Three charges: a moment bootstrap for the energy, and which identities to add

Particles 1, 2 and 3 move with masses 1, 0.25 and 1 and charges −1, −3 and 4, and their centre of mass is at rest. The distances of 1 and 2 from 3 are a and b, and from each other u. Throughout, ∇² stands for Σ∇ᵢ²/mᵢ and ∇f·∇g for Σ∇ᵢf·∇ᵢg/mᵢ, summed over the moving particles. E is the ground-state energy. In units with ħ = 1, in which the Coulomb energy of unit charges at unit distance is 1,
  H = −∇²/2 + V, with V = −4/a − 12/b + 3/u.
A large variational calculation gives E ≈ −14.9644 (computed), and the continuum starts at −14.4. The task is to prove a lower bound without a basis set.

The configurations are |a − b| ≤ u ≤ a + b. The cosines of the triangle's angles at 1, 2 and 3 are c₁ = (a² + u² − b²)/(2au), c₂ = (b² + u² − a²)/(2bu) and c = (a² + b² − u²)/(2ab). The lowest state is unique and has no nodes, so it is a function of a, b and u. With Δ = ∇²,
  |∇a|² = 2, |∇b|² = 5, |∇u|² = 5, ∇a·∇b = c, ∇a·∇u = c₁, ∇b·∇u = 4c₂, Δa = 4/a, Δb = 10/b, Δu = 10/u.

Let ψ be the lowest state, ⟨X⟩ the mean of X with weight |ψ|², and g = ∇ ln ψ. For any function f, ⟨f(H − E)⟩ = 0, which after integrating by parts reads
  ⟨f|g|²/2 + f(V − E) − Δf/4⟩ = 0.
For any vector field Y, integrating by parts gives
  ⟨Y·g + div Y/2⟩ = 0,
where div(h∇v) = ∇h·∇v + hΔv. Here Y and ∇f must stay bounded near the charges, have no jumps, and grow at most like a power, so that no boundary term is left. The bootstrap keeps a few of these identities, forgets that they come from a wave function, and allows any probability distribution of the configuration and of g that satisfies them. The bound is the lowest energy of any allowed distribution. An identity that this distribution already satisfies can't improve it alone. One that it violates may not either, if other distributions tie with it. To prove a bound, add the identities with multipliers, so that f and Y become sums, and κ multiplies the virial theorem, ⟨|g|²/2 − V′/2⟩ = 0, where V′ is the derivative of V with respect to a dilation, which multiplies each term by its degree in length. Completing the square in g gives
  ⟨f(V − E) − κV′/2 − Δf/4 + div Y/2 − |Y|²/(2(f + κ))⟩ ≤ 0, provided that f ≥ 0 and f + κ ≥ 0.
So if the function in these brackets is nowhere negative with E₀ in place of E, then (E − E₀)⟨f⟩ ≥ 0, and E ≥ E₀. “Proved” means that this was verified rigorously for all configurations by Bernstein subdivision. Proved bounds are rounded down, and the gaps and their percentages come from the bounds and E as printed. Limits are for ε → 0⁺, and a vanishing probability can still add to a mean that is large there. The distributions are rounded, so they meet even the kept identities only to within about 3% of their terms.

Each round scans a list of 30 simple identities for single additions, taking each f with its matching Y. It also looks for groups, by adding all the identities up to some degree and, if they gain, dropping the least useful in turn. It sets aside additions that gain too little, are numerically doubtful, or would bring more than 8 new identities or 20 in all. Of the rest it keeps the one with the largest estimate of ln(old gap/new gap)/(n + 1), even if another has a better bound. Here n is the number of identities added, and the gap is to the computed E. Any other additions shown are picked afterwards, and only if their bounds are worse and don't nearly tie. The tests on the distributions also come afterwards, and play no part in the choice.

Start with (1), (2) and (3):
  (1) f = 1: ⟨|g|²⟩/2 − 4⟨1/a⟩ − 12⟨1/b⟩ + 3⟨1/u⟩ − E = 0.
  (2) Y = ∇a: ⟨∇a·g⟩ + 2⟨1/a⟩ = 0.
  (3) Y = ∇b: ⟨∇b·g⟩ + 5⟨1/b⟩ = 0.
With f = 1 and Y = 2∇a + 2.4∇b, E ≥ −23.2 is proved, which leaves a gap of 8.2 to the computed E.
The allowed distribution with the lowest energy is about this one (computed), which no wave function has:
  probability 1 at a = 1, b = 1/ε + 1, u = 1/ε (particle 2 far away, in line on the same side of 3), with g = −2∇a − 2.4∇b
  probability 2.8ε at a = 1 + ε, b = ε, u = 1 (particle 2 at 3, in line on the same side of 3), with g = −2∇a − 2.4∇b
  probability 2.2ε at a = ε, b = 1 + ε, u = 1 (particle 1 at 3, in line on the same side of 3), with g = −2∇a − 2.4∇b

Round 1. Some of the candidate identities, tested on this distribution with E = −23.2:
  (4) f = u: ⟨u|g|²⟩/2 − 5⟨1/u⟩/2 + 3 − 4⟨u/a⟩ − 12⟨u/b⟩ − E⟨u⟩ = 0.
    Here the left side tends to +∞.
  (5) Y = b∇a: ⟨b∇a·g⟩ + 2⟨b/a⟩ + ⟨c⟩/2 = 0.
    Here the left side tends to −∞.
  (6) Y = b∇b: ⟨b∇b·g⟩ + 15/2 = 0.
    Here the left side tends to −∞.
  (7) f = a: ⟨a|g|²⟩/2 − ⟨1/a⟩ − 4 − 12⟨a/b⟩ + 3⟨a/u⟩ − E⟨a⟩ = 0.
    Here the left side is 23.2 − 3.2 − 4.0 − 33.6 + 0 + 23.2 ≈ 5.6.
  (8) Y = a∇b: ⟨a∇b·g⟩ + 5⟨a/b⟩ + ⟨c⟩/2 = 0.
    Here the left side is −14.0 + 14.0 + 0.5 ≈ 0.5.
  (9) f = b: ⟨b|g|²⟩/2 − 5⟨1/b⟩/2 − 12 − 4⟨b/a⟩ + 3⟨b/u⟩ − E⟨b⟩ = 0.
    Here the left side tends to +∞.
  (10) The virial theorem, from ⟨[H, G]⟩ = 0 for the generator G of dilations: ⟨|g|²⟩/2 − 2⟨1/a⟩ − 6⟨1/b⟩ + 3⟨1/u⟩/2 = 0.
    Here the left side is 23.2 − 6.4 − 16.8 + 0 ≈ 0.0.
  (11) Y = ∇u: ⟨∇u·g⟩ + 5⟨1/u⟩ = 0.
    Here the left side is −7.60 + 0 ≈ −7.60.
  (12) f = ab: ⟨ab|g|²⟩/2 − 5⟨a/b⟩/2 − ⟨b/a⟩ − 12⟨a⟩ + 3⟨ab/u⟩ − 4⟨b⟩ − ⟨c⟩/2 − E⟨ab⟩ = 0.
    Here the left side tends to +∞.
  (13) Y = ab∇a: ⟨ab∇a·g⟩ + 3⟨b⟩ + ⟨ac⟩/2 = 0.
    Here the left side tends to −∞.
  (14) Y = ab∇b: ⟨ab∇b·g⟩ + 15⟨a⟩/2 + ⟨bc⟩/2 = 0.
    Here the left side tends to −∞.
  (15) Y = u∇u: ⟨u∇u·g⟩ + 15/2 = 0.
    Here the left side tends to −∞.
Adding identities to those kept so far would give (computed):
  (5), (6) and (9): no gain (meaning under about 1% of what is left to gain)
  (10): no gain
  (11): no gain
  (12), (13) and (14): no gain
  (4), (5), (6), (7), (8) and (15): E ≥ −16.5
Keep (4), (5), (6), (7), (8) and (15). Leaving one of them out would give, for example (computed):
  (4), (5), (6), (7) and (8) alone: E ≥ −17.6
  (4), (5), (7), (8) and (15) alone: E ≥ −19.7
With f = 1 + 1.19a + 0.31u and Y = (3.3 + 0.62b)∇a + (2.41 + 3.6a − 0.69b)∇b + 0.31u∇u, E ≥ −16.54 is proved, which leaves a gap of 1.6.

Round 2. Some of the candidate identities:
  (16) Y = u∇a: ⟨u∇a·g⟩ + 2⟨u/a⟩ + ⟨c₁⟩/2 = 0.
  (17) Y = u∇b: ⟨u∇b·g⟩ + 5⟨u/b⟩ + 2⟨c₂⟩ = 0.
  (18) Y = a∇u: ⟨a∇u·g⟩ + 5⟨a/u⟩ + ⟨c₁⟩/2 = 0.
  (19) f = a²: ⟨a²|g|²⟩/2 − 3 − 12⟨a²/b⟩ + 3⟨a²/u⟩ − 4⟨a⟩ − E⟨a²⟩ = 0.
  (20) Y = a²∇a: ⟨a²∇a·g⟩ + 4⟨a⟩ = 0.
  (21) Y = a²∇b: ⟨a²∇b·g⟩ + 5⟨a²/b⟩ + ⟨ac⟩ = 0.
Adding identities to those kept so far would give (computed):
  (11), (16), (17) and (18): E ≥ −15.67
  (19), (20) and (21): E ≥ −16.01
  (9): E ≥ −16.36
  (10): E ≥ −16.43
Keep (11), (16), (17) and (18). Leaving one of them out would give, for example (computed):
  (11), (16) and (17) alone: E ≥ −15.79
  (11), (16) and (18) alone: E ≥ −16.21
With f = 1 + 1.27a + 1.48u and Y = (2.64 + 1.4b + 2u)∇a + (2.47 + 3.6a − 1.15b + 3u)∇b + (0.6 − 0.5a + 1.12u)∇u, E ≥ −15.68 is proved, which leaves a gap of 0.72.

Round 3. Some of the candidate identities:
  (22) Y = a∇a: ⟨a∇a·g⟩ + 3 = 0.
Adding identities to those kept so far would give (computed):
  (19), (20) and (21): E ≥ −15.44
  (10): E ≥ −15.59
  (22): no gain
Keep (19), (20) and (21). Leaving one of them out would give, for example (computed):
  (19) and (21) alone: E ≥ −15.46
With f = 1 + 1.06a + 1.66u + 0.416a² and Y = (2.59 + 0.9b + 2.7u + 0.14a²)∇a + (2.4 + 3.6a − 0.95b + 3u + a²)∇b + (0.3 − 0.5a + 1.43u)∇u, E ≥ −15.46 is proved, which leaves a gap of 0.50.

Round 4. Some of the candidate identities:
  (23) Y = b∇u: ⟨b∇u·g⟩ + 5⟨b/u⟩ + 2⟨c₂⟩ = 0.
Adding identities to those kept so far would give (computed):
  (9): E ≥ −15.40
  (10) and (22): E ≥ −15.31
  (22): E ≥ −15.37
  (10): E ≥ −15.37
  (23): E ≥ −15.42
Keep (10) and (22). With f = 1 + 2.2a + 1.78u + 0.833a², Y = (3.87 + 2a + 1.3b + 2.4u + 0.2a²)∇a + (3.247 + 6.6a − 1.2b + 3u + 2a²)∇b + (0.08 − 0.5a + 1.866u)∇u and κ = 0.7, E ≥ −15.32 is proved, which leaves a gap of 0.36.
One more round was tried, but did not end in a better proved bound.

With 18 identities, the gap is 4.3% of the first one, and 63% of the binding energy.